A moment bootstrap for the Hubbard model on the simple cubic lattice at n = 1

Spin-½ electrons move on an infinite three-dimensional lattice. The bond vectors, in the lattice basis, are (1,0,0), (0,1,0), (0,0,1). Each site has six bonds.

  H = −Σ_bonds t T_ij + Σ_sites (U/2) q_i²,

with T_ij = Σ_σ (c†_iσ c_jσ + h.c.) and q_i = n_i − 1. Here t = 1 and U = 4. There is n = 1 electron per site, and e is the ground-state energy per site. Which families of operators raise the lower bound on e most?

Bounds on e are rounded outwards (lower ones down, upper ones up). Gaps and percentages come from the rounded bounds.

For any operators O_a, the matrix ⟨O_a† O_b⟩ is positive semidefinite. The expectation values (moments) of a ground state averaged over the symmetries of H, particle–hole included, obey this. So the least energy of all symmetric moments that do, and that have the given density, is a lower bound, which a sum of squares certifies. Sites are named by position, so 100 is the site at (1,0,0). The equation of motion
  [c↑(111), H] = −[c↑(011) + c↑(101) + c↑(110) + c↑(112) + c↑(121) + c↑(211)] + 4(n↓(111) − ½) c↑(111)
suggests which O to try.

Positive density matrices on single bonds, kept throughout, give e ≥ −5.0828. At that optimum the amplitudes g = ⟨c†_i↑ c_j↑⟩ around a site have Σg² = 6 × 0.4932² ≈ 1.459, above Pauli's limit ⟨n↑⟩(1 − ⟨n↑⟩) = 0.500 × 0.500 ≈ 0.250. Operators are taken from windows: those of radius 0 to 2, counted in bonds, around the sites 000 001 hold 2, 12 and 38 sites. Taking as O every c_i and c†_i in the largest window gives −2.1664. That optimum has Σg² = 6 × 0.1866² ≈ 0.209. The site is empty, spin up, spin down or doubly occupied with probabilities 0.018, 0.482, 0.482 and 0.018, for which Cauchy–Schwarz allows 0.482(√0.018 + √0.018)² ≈ 0.035, so no state has these moments. Adding b_iσ = (2n_i,−σ − 1)c_iσ gives −1.4715. With windows of radius 0, 1 and 2 this bound is −5.0828, −1.6458 and −1.4715.

Upper bounds come from trial states. Uncorrelated sites, filled at random so as to minimize just the on-site terms, have energy 0. A Hartree–Fock state in a doubled cell (local spins up to 0.29, hardly any net spin) gives e ≤ −1.0979. Separate rods holding 2/3 of the bonds, in matrix-product states of bond dimension 50, give e ≤ −0.8265. A gap is the distance from a lower bound to −1.0979, relative to the energy 1.0979 gained over the uncorrelated sites.

Each round now tries every remaining family and keeps the best. One-site operators fill the window of radius 2, and the others that of radius 1, which has 15 bonds. Here a pair i, j is a bond; l is two bonds from i; S is the spin. Adjoints and all spin components are included. The 4-site ρ is the density matrix of the sites 000 001 010 011. A ground state also has ⟨[H, O]⟩ = 0, which is tried for number-conserving O of low degree whose equation needs no new moments. Each entry is the rise of the rounded lower bound, in percent of the distance 0.3736 from −1.4715 to the upper bound, and 0 stands for anything under 0.05.
family | new moments at first | round 1 | round 2 | round 3 | round 4 | round 5 | round 6
{n_i, n_i², S_i, c†_i c_j} | 87 | 0 | 0 | 0 | 0 | 0 | 0
{c_i c_i, c_i c_j} | 32 | 0 | 0 | 0 | 0 | 0 | 0
q_i c_j | 39 | 3.3 | 0.1 | 0.1 | 0.1 | kept | kept
S_i c_j | 50 | 9.3 | kept | kept | kept | kept | kept
c†_i c_j c_j | 39 | 0.5 | 0 | 0.1 | 0.1 | 0.2 | 0.2
S_i S_j | 24 | 0 | 0 | 0 | 0 | 0 | 0
q_i q_j | 11 | 0 | 0 | 0 | 0 | 0 | 0
S_i b_j | 50 | 4.3 | 0.6 | kept | kept | kept | kept
c†_i c_l | 103 | 0 | 0 | 0 | 0 | 0 | 0
q_i c_l | 116 | 0.1 | 0.1 | 0.1 | 0.1 | 0.2 | kept
4-site ρ | 96 | 0 | 0.2 | 0.3 | kept | kept | kept
⟨[H, O]⟩ = 0 | 0 | no equations | no equations | no equations | no equations | no equations | no equations
Most of what S_i b_j offered in round 1 is also supplied by S_i c_j. Most of what q_i c_j offered in round 1 is also supplied by S_i c_j.

In the ladder each row adds to those above it. The last columns are some uncertified means at one optimum. Sums and limits use their unrounded values.
added | moments | largest matrix | seconds for this solve alone | lower bound | gap | q_i² | T_ij | S_i·S_j | Σg² | its Cauchy–Schwarz limit
bonds only | 7 | 4 | <0.1 | −5.0828 | 363% | 0.418 | 1.973 | −0.437 | 1.459 | 0.243
c_i | 15 | 38 | <0.1 | −2.1664 | 97% | 0.036 | 0.746 | −0.723 | 0.209 | 0.035
b_i | 29 | 76 | <0.1 | −1.4715 | 34% | 0.281 | 0.678 | −0.290 | 0.172 | 0.202
S_i c_j | 79 | 106 | 0.2 | −1.4366 | 31% | 0.314 | 0.688 | −0.108 | 0.177 | 0.215
S_i b_j | 152 | 136 | 0.4 | −1.4344 | 31% | 0.315 | 0.688 | −0.103 | 0.178 | 0.216
4-site ρ | 236 | 136 | 0.6 | −1.4331 | 31% | 0.317 | 0.689 | −0.096 | 0.178 | 0.216
q_i c_j | 294 | 166 | 0.9 | −1.4327 | 30% | 0.317 | 0.689 | −0.095 | 0.178 | 0.217
q_i c_l | 468 | 226 | 2 | −1.4320 | 30% | 0.317 | 0.689 | −0.094 | 0.178 | 0.217
c†_i c_j c_j | 559 | 256 | 4 | −1.4311 | 30% | 0.318 | 0.689 | −0.093 | 0.178 | 0.217
all the others at once | 823 | 256 | 7 | −1.4240 | 30% | 0.341 | 0.702 | −0.089 | 0.185 | 0.225
A spin with six neighbours has Σ_j S_i·S_j ≥ −2. In the row 'b_i', a site holds a spin with probability 0.720, which allows −1.440, yet the sum is −1.743. The later rows respect this to 0.01.

From the bound −1.4311 after round 6, leaving out c_i costs 0.2147; b_i costs 0.1455; S_i c_j costs 0.0150; S_i b_j costs 0.0024; 4-site ρ costs 0.0015; q_i c_j costs 0.0013; q_i c_l costs 0.0009; c†_i c_j c_j costs 0.0009.

The gap 0.3261 of the best bound splits among the terms of H by the difference of their uncertified means:
term | coefficient per site | mean in the bound | in the best trial state | part of the gap
q_i² | 2 | 0.3407 | 0.3261 | −0.029
T_ij | −3 | 0.7018 | 0.5834 | 0.355

Result: −1.4240 ≤ e ≤ −1.0979, a gap of 30%.